Spin conditions in density-matrix bounds: borylallene (H₂BCHCCH₂) with B–H5 at 2 Å, (6e, 6o)

The model geometry is Cs, with these bond lengths in Å: C1–C2 1.29; C2–C3 1.31; B–C3 1.54; C1–H1, C1–H2 1.08; C3–H3 1.08; B–H4 1.17; B–H5 1.17. Angles: C1–C2–C3 180°, C2–C3–B 121°, H3–C3–B 120°, H4–B–C3 120°, H5–B–C3 120°, H1–C1–C2 122°. Dihedrals: H1–C1–C3–B −89°, C2–C3–B–H4 180°, H5–B–C3–C2 0°, H3–C3–B–H4 0°. From there B–H5 is set to 2 Å, the pieces moving rigidly. H is the Coulomb Hamiltonian of 6 electrons in the 6 natural orbitals of a CASSCF/6-31G solution, averaged equally over ³A′ and ¹A′, with 11 inner orbitals (10 a′, 1 a″) kept full. This finite model is defined by its integrals in double precision, and its lower bounds say nothing about the continuum.

Orbitals (Cs labels; main atomic weights):
1 (a′): σ(B–H4); H4 1s 48%, B 2p 31%
2 (a″): π(C2–C3); C3 2p 52%, C2 2p 40%
3 (a′): σ(B–H5); H5 1s 53%, B 2p 36%
4 (a′): σ*(B–H5); H5 1s 45%, B 2p 34%
5 (a″): π*(C2–C3); C2 2p 54%, C3 2p 38%
6 (a′): σ*(B–H4); H4 1s 49%, B 2p 31%

The determinant Φ with occupations |221100⟩ and unpaired spins up lies at −140.8762 hartree. E is H's lowest triplet eigenvalue, in millihartree (mEh) from there, and −E will be called the correlation energy. How much does each way of imposing the spin tighten the lower bound, and can the bounds order the triplet and the singlet of this H?

Energy bounds are rounded outwards (lower ones down, upper ones up), unless marked ≈. The gaps and percentages that follow come from the printed numbers, and are rounded up where marked ≤.

⟨H⟩ is linear in the one- and two-electron density matrices (the moments), so its minimum under conditions that every state obeys is a lower bound, here certified in interval arithmetic. The minimizing moments are called the optimum. With annihilators a, occupations n = a†a and their total N, ⟨B†B⟩ ≥ 0 for any linear combination B of monomials aa (D), a†a† (Q) or a†a (G). For aaa (T1) or a†aa (T2), the three-electron terms cancel in ⟨B†B + BB†⟩ ≥ 0. T2′ is ⟨B†B + CC†⟩ ≥ 0, where C is of type a†aa and B adds single annihilators to it.

Full CI (93 ³A′ functions) gives a state Ψ with the leading weights |221100⟩ 0.954, |201120⟩ 0.037, |021102⟩ 0.0064, |022101⟩ 0.00041, |021201⟩ 0.00041, |212010⟩ 0.00026 and occupations 1.984, 1.925, 1.000, 1.000, 0.075, 0.015. Ψ proves E ≤ −39.548 and is numerically exact, so a lower bound's gap to that is its own slack. The lowest singlet (¹A′, led by |222000⟩ 0.891, |220200⟩ 0.064) is at most −165.060, the lowest quintet (⁵A′, led by |211110⟩ 0.992, |011112⟩ 0.0067) is at most 158.7 and the lowest septet (⁷A′, led by |111111⟩ 1.00) is at most 859.2.

With only ⟨X(N − 6)⟩ = 0, for X = 1 or a†a, every spin is admitted, so the singlet caps the bound at −165.060. ⟨X(S_z − 1)⟩ = 0 admits every S ≥ 1. ⟨S²⟩ = 2 on spin-averaged moments admits mixtures, such as 2/3 singlet and 1/3 quintet (2/3×0 + 1/3×6 = 2). Those trial states give 2/3×(−165.060) + 1/3×158.7 ≈ −57.1, which is below E and caps that bound. One can also fix ⟨S²⟩ together with any S_z of the triplet. In the top component, S_z = 1, which is Ψ's and has 4 ↑ and 2 ↓ electrons, ⟨S₋S₊⟩ = 2 − 1×2 = 0, so ⟨XS₊⟩ = 0 as well.

Lower bounds on E, with gaps over the correlation energy:
imposed | moments | DQG | DQG+T1 | DQG+T1+T2′ | seconds | ⟨S²⟩ at DQG
no spin | 204 | −166.3 (321%) | −165.4 (318%) | −165.1 (317%) | 0.1/0.2/0.9 | 0.00
S², averaged | 204 | −70.4 (78%) | −57.80 (46%) | −57.41 (45%) | 0.1/0.2/0.7 | 2.00
S_z = 1 alone | 500 | −39.666 (0.30%) | −39.555 (0.018%) | −39.549 (≤ 0.0026%) | 0.5/0.8/4.1 | 2.00
S², S_z = 0 | 500 | −70.3 (78%) | −57.79 (46%) | −57.38 (45%) | 0.4/0.7/3.1 | 2.00
S², S_z = 1, S₊ | 500 | −39.665 (0.30%) | −39.555 (0.018%) | −39.549 (≤ 0.0026%) | 0.5/0.8/4.0 | 2.00

The top component closes 99.6% of the averaged DQG gap. In a true triplet, the projection theorem gives that component's n↑, n↓ = n/2 ± 1/2 ⟨s·S⟩ for an orbital with occupation n and spin s. At the DQG optima (uncertified):
orbital | n↑, n↓ in Ψ | top component | averaged n | averaged ⟨s·S⟩ | implied n↑, n↓
1 | 0.992, 0.992 | 0.992, 0.992 | 1.971 | 0.028 | 1.000, 0.972
2 | 0.963, 0.962 | 0.963, 0.962 | 1.615 | 0.491 | 1.053, 0.562
3 | 1.000, 0.001 | 1.000, 0.001 | 1.615 | 0.482 | 1.049, 0.567
4 | 0.999, 0.001 | 0.999, 0.001 | 0.387 | 0.482 | 0.435, −0.048
5 | 0.038, 0.037 | 0.038, 0.038 | 0.385 | 0.491 | 0.438, −0.053
6 | 0.008, 0.007 | 0.008, 0.007 | 0.027 | 0.026 | 0.027, 0.001
No triplet has n₂↑ = 1.053, n₃↑ = 1.049, n₄↓ = −0.048 or n₅↓ = −0.053.

Even in the top component, the DQG optimum violates T1, for example on orbitals 2 [π(C2–C3)], 5 [π*(C2–C3)] and 6 [σ*(B–H4)]. Take B₁ = a₆↑a₅↓a₅↑ and B₂ = a₆↑a₂↓a₂↑ (braces are anticommutators).
rounded mean of | Ψ | DQG
{B₁†, B₁} = n₅↑n₅↓n₆↑ + (1−n₅↑)(1−n₅↓)(1−n₆↑) = 1 − n₅↑ − n₅↓ − n₆↑ + n₅↑n₅↓ + n₅↑n₆↑ + n₅↓n₆↑ | 0.955 | 0.968
{B₂†, B₂} = n₂↑n₂↓n₆↑ + (1−n₂↑)(1−n₂↓)(1−n₆↑) | 0.045 | 0.031
{B₁†, B₂} = [n₆↑ + (1−n₆↑)]a†₅↑a†₅↓a₂↓a₂↑ = a†₅↑a†₅↓a₂↓a₂↑ | −0.189 | −0.189
In the last column the cross term's size exceeds the Cauchy–Schwarz limit √(0.968×0.031) = 0.173. For B = B₁ + 5B₂, ⟨B†B + BB†⟩ = 0.968 + 25×0.031 − 10×0.189 = −0.147, against 0.190 in Ψ. Alone, this 2×2 block gives E ≥ −39.660, closing 4.3% of the gap.

There too, the DQG optimum violates T2, for example on orbitals 2 [π(C2–C3)], 5 [π*(C2–C3)] and 6 [σ*(B–H4)]. Take B₁ = a†₆↑a₂↓a₂↑ and B₂ = a†₆↑a₅↓a₅↑.
rounded mean of | Ψ | DQG
{B₁†, B₁} = n₂↑n₂↓(1−n₆↑) + (1−n₂↑)(1−n₂↓)n₆↑ = n₆↑ + n₂↑n₂↓ − n₂↑n₆↑ − n₂↓n₆↑ | 0.955 | 0.968
{B₂†, B₂} = n₅↑n₅↓(1−n₆↑) + (1−n₅↑)(1−n₅↓)n₆↑ | 0.045 | 0.031
{B₁†, B₂} = [(1−n₆↑) + n₆↑]a†₂↑a†₂↓a₅↓a₅↑ = a†₂↑a†₂↓a₅↓a₅↑ | −0.189 | −0.189
In the last column the cross term's size exceeds the Cauchy–Schwarz limit √(0.968×0.031) = 0.173. For B = B₁ + 5B₂, ⟨B†B + BB†⟩ = 0.968 + 25×0.031 − 10×0.189 = −0.147, against 0.190 in Ψ. Alone, this 2×2 block gives E ≥ −39.659, closing 5.1% of the gap.

With averaged moments, the DQG optimum violates T1, for example on orbitals 3 [σ(B–H5)], 4 [σ*(B–H5)] and 5 [π*(C2–C3)]. Take B₁ = a₅↑a₄↑a₃↓ and B₂ = a₅↓a₄↑a₃↑.
rounded mean of | averaged Ψ | DQG
{B₁†, B₁} = n₃↓n₄↑n₅↑ + (1−n₃↓)(1−n₄↑)(1−n₅↑) = 1 − n₃↓ − n₄↑ − n₅↑ + n₃↓n₄↑ + n₃↓n₅↑ + n₄↑n₅↑ | 0.167 | 0.046
{B₂†, B₂} = n₃↑n₄↑n₅↓ + (1−n₃↑)(1−n₄↑)(1−n₅↓) | 0.333 | 0.029
{B₁†, B₂} = [n₄↑ + (1−n₄↑)]a†₃↓a†₅↑a₅↓a₃↑ = a†₃↓a†₅↑a₅↓a₃↑ | 0.000 | 0.064
In the last column the cross term's size exceeds the Cauchy–Schwarz limit √(0.046×0.029) = 0.037. For B = B₁ − B₂, ⟨B†B + BB†⟩ = 0.046 + 0.029 − 2×0.064 = −0.053, against 0.500 in the averaged Ψ.

The singlet is bounded with averaged moments and ⟨S²⟩ = 0. With the top component's bounds and the two trial energies, that encloses its height above the triplet.
conditions | singlet ≥ | at least | at most
DQG | −166.273 | −166.273 − (−39.548) = −126.725 | −165.060 − (−39.665) = −125.395
DQG+T1 | −165.324 | −165.324 − (−39.548) = −125.776 | −165.060 − (−39.555) = −125.505
DQG+T1+T2′ | −165.078 | −165.078 − (−39.548) = −125.530 | −165.060 − (−39.549) = −125.511
DQG proves that the singlet is the lower of the two in these orbitals, and the last rung pins the splitting to a width of 0.019, or 0.015% of the trial energies' difference.